An electron and a repulsive charge in a disc with a magnetic field: Temple and Lehmann bounds

In effective atomic units, H = ½(−i∇ + A)² + 1/r acts in the 2D continuum region r < 2, with ψ = 0 at r = 2. The vector potential A_φ = r describes a uniform field B = 2. States go as e^(imφ). Enclose E, the lowest level with m = 1. Levels are counted within that sector.

Bounds, including intermediate ones, are rounded outwards (lower ones down, upper ones up). Gaps and percentages come from the printed numbers.

If E < ρ ≤ E₂, the second level, then (H − E)(H − ρ) ≥ 0. That gives Temple's E ≥ ⟨H⟩ − variance/(ρ − ⟨H⟩) whenever ⟨H⟩ < ρ. Here ½(m/r + A_φ)² = 0.5/r² + 1 + ½r². Since 1/r + 1 + ½r² ≥ 2.5, and the second level without it is at least 6.152, E₂ ≥ 8.652. Rounding down, take ρ = 8.6.

Put r = 2x and write the radial function as r f(x). On 0 < x < 1,
  Hf = [−x f″ − 3f′ + (4 + 8x + 16x³)f]/(8x).
The measure is x³ dx, and f needs f(1) = 0. The first three basis functions are
  f₁ = 1 − x,  Hf₁ = (7/8)/x + 1/2 − x + 2x² − 2x³
  f₂ = x − x²,  Hf₂ = −(3/8)/x + 3/2 + ½x − x² + 2x³ − 2x⁴
  f₃ = x² − x³,  Hf₃ = −1 + (19/8)x + ½x² − x³ + 2x⁴ − 2x⁵
i, j | ⟨fᵢ, fⱼ⟩ | ⟨fᵢ, Hfⱼ⟩ | ⟨Hfᵢ, Hfⱼ⟩
1, 1 | 1/60 | 257/3360 | 14923/40320
1, 2 | 1/105 | 449/10080 | 2903/12672
2, 2 | 1/168 | 311/10080 | 5875/29568
1, 3 | 1/168 | 29/1008 | 49631/295680
2, 3 | 1/252 | 103/4620 | 1980347/11531520
3, 3 | 1/360 | 1291/73920 | 959239/5765760

Alone, f₁ has ⟨H⟩ = 257/56 ≈ 4.5893 and variance 1.145. Subtracting 1.145/4.011 ≈ 0.2855 gives E ≥ 4.303.
The 2×2 secular equation 216ε² − 3075ε + 9545 = 0 has roots 4.5731 and 9.6631 (rounded up), so E ≤ 4.5731. Lehmann's vector, which maximizes the Temple bound, is near
  f = 2f₁ − f₂ = 2 − 3x + x²,
  Hf = (17/8)/x − 1/2 − (5/2)x + 5x² − 6x³ + 2x⁴,
with ⟨H⟩ = 533/116 ≈ 4.5948 and variance 0.9825. Subtracting 0.9825/4.005 ≈ 0.2453 gives E ≥ 4.349.
The 3×3 secular equation 11616ε³ − 376728ε² + 3505769ε − 9225173 = 0 has roots 4.5239, 9.5768 and 18.332 (rounded up), so E ≤ 4.5239. Lehmann's vector is near
  f = 3f₁ + 9f₂ − 8f₃ = 3 + 6x − 17x² + 8x³,
  Hf = −(3/4)/x + 23 − (35/2)x − 7x² + 20x³ − 34x⁴ + 16x⁵,
with ⟨H⟩ = 58746/12947 ≈ 4.5374 and variance 0.08779. Subtracting 0.08779/4.063 ≈ 0.0216 gives E ≥ 4.5158.

More polynomials close the gap, which is given relative to Δ = E₂ − E ≈ 4.59:
functions | Ritz upper | Temple with Ritz's vector | Lehmann lower | gap/Δ | seconds
1 | 4.59 | 4.30 | 4.30 | 0.063 | 0.001
2 | 4.58 | 4.34 | 4.35 | 0.050 | 0.002
3 | 4.5239 | 4.4980 | 4.5160 | 0.0017 | 0.004
4 | 4.5222 | 4.5169 | 4.5193 | 6.3e-4 | 0.005
6 | 4.521860 | 4.521837 | 4.521847 | 2.8e-6 | 0.009
8 | 4.521859297 | 4.521859264 | 4.521859279 | 3.9e-9 | 0.01

The lower bound that each floor gives, with three functions (the last is min Hψ/ψ for a polynomial with one node):
floor | ρ | Lehmann
potential's minimum | 8.652 | 4.51631
local energy | 9.11 | 4.51829
At ρ = 8.6, raising the lower bound from 4.5160 to 4.521859279 closes 74% of the 3-function gap.

The sector's lowest level of H + g/r is concave in g, with slope ⟨1/r⟩. Local-energy bounds put it above 4.62274 at g = 0.1, above 4.42029 at g = −0.1 and below 4.52186 at g = 0. The two chords give 1.0088 ≤ ⟨1/r⟩ ≤ 1.0157.